Where the heavier nuclei go in HeH₄⁵⁺ as a piece of the face-centred cubic lattice

Sites 1–5 are fixed at (0,1,0), (1,0,0), (1,2,0), (2,1,0) and (3,1,1), in units of 1.6/√2. Arrangement I has He on 1; II has He on 2; III has He on 4; IV has He on 5. The other sites hold protons. An electron in ℝ³ has H = −½Δ − Σ Zᵢ/rᵢ in atomic units, Zᵢ being the 5 charges and rᵢ its distances to them. How do I, II, III and IV rank by the ground energy E, and by E + U with the nuclear repulsion U?

Bounds are rounded outwards (lower ones down, upper ones up). Differences and the percentage come from the printed bounds.

First, each one's point group, its repulsion, and the upper bound from an atomic orbital exp(−Zᵢrᵢ) on the best site:
I (Cs): U = 7/1.6 + 3/√5.12 + 2/√7.68 + 2/√12.8 is in [6.98153, 6.98154]. Site 1 feels the potential 2/1.6 + 1/2.26 + 1/3.58 ≈ 1.97, and gives E ≤ −3.96.
II (C₁): U = 7/1.6 + 3/√5.12 + 3/√7.68 + 1/√12.8 is in [7.06286, 7.06287]. Site 2 feels the potential 2/1.6 + 1/2.26 + 1/2.77 ≈ 2.05, and gives E ≤ −4.04.
III (Cs): U = 8/1.6 + 3/√5.12 + 2/√7.68 + 1/√12.8 is in [7.32702, 7.32703]. Site 4 feels the potential 3/1.6 + 1/2.26 ≈ 2.32, and gives E ≤ −4.30.
IV (Cs): U = 6/1.6 + 2/√5.12 + 4/√7.68 + 2/√12.8 is in [6.63627, 6.63628]. Site 5 feels the potential 1/1.6 + 2/2.77 + 1/3.58 ≈ 1.63, and gives E ≤ −3.62.

By Lieb's monotonicity theorem, E can't fall if none of the 10 distances shrinks. No matching of equal nuclei does that for any two of I, II, III and IV.

Write E = −k²/2. Relative to −½Δ + k²/2, each k/rᵢ has the eigenvalue 1/n on the nth shell of Sturmians (hydrogen orbitals with exponent k) about its site. Raising these to 1/(N+1) past shell N can only strengthen the attraction, and dropping them only weaken it, so finite matrices enclose E (Birman–Schwinger). The table has these enclosures, and how many of the 6 pairs they order.
N | I | II | III | IV | by E | by E+U | time
2 | [−5.60, −2.80] | [−5.60, −2.82] | [−5.61, −2.92] | [−5.58, −2.50] | 0 | 0 | 40 ms
4 | [−4.39, −3.69] | [−4.41, −3.79] | [−4.55, −4.04] | [−4.16, −3.39] | 0 | 0 | 80 ms
6 | [−4.18, −3.93] | [−4.24, −4.04] | [−4.42, −4.26] | [−3.88, −3.61] | 5 | 0 | 0.2 s
9 | [−4.115, −4.033] | [−4.182, −4.116] | [−4.380, −4.326] | [−3.793, −3.698] | 6 | 2 | 1.9 s

N = 9 leaves open I/II, I/III, I/IV, II/IV in E + U. The ground state is invariant under its point group, and the same shells give a floor ρ under the second invariant level. So an invariant Gaussian trial function with variance σ² has Temple's E ≥ ⟨H⟩ − σ²/(ρ − ⟨H⟩).
I: 359 functions (6.3 s) give E ≤ ⟨H⟩ ≤ −4.082913 and σ² ≤ 0.000126; with ρ = −3.19, E(I) ≥ −4.082913 − 0.000126/0.892913 ≥ −4.08306.
II: 565 functions (9.0 s) give E ≤ ⟨H⟩ ≤ −4.156375 and σ² ≤ 0.000125; with ρ = −3.14, E(II) ≥ −4.156375 − 0.000125/1.016375 ≥ −4.15650.
III: 359 functions (6.3 s) give E ≤ ⟨H⟩ ≤ −4.358864 and σ² ≤ 0.000136; with ρ = −3.1, E(III) ≥ −4.358864 − 0.000136/1.258864 ≥ −4.35898.
IV: 359 functions (6.4 s) give E ≤ ⟨H⟩ ≤ −3.753845 and σ² ≤ 0.000102; with ρ = −3.25, E(IV) ≥ −3.753845 − 0.000102/0.503845 ≥ −3.75405.

With the best bounds above, the differences in E are II − III in [0.20236, 0.20261], I − II in [0.07331, 0.07359] and IV − I in [0.32886, 0.32922]. So III < II < I < IV. The widest enclosure is 0.034% of the least difference between III and IV, 0.604814. The differences in E + U are I − IV in [0.01603, 0.01641], II − I in [0.00773, 0.00803] and III − II in [0.06154, 0.06181]. So IV < I < II < III.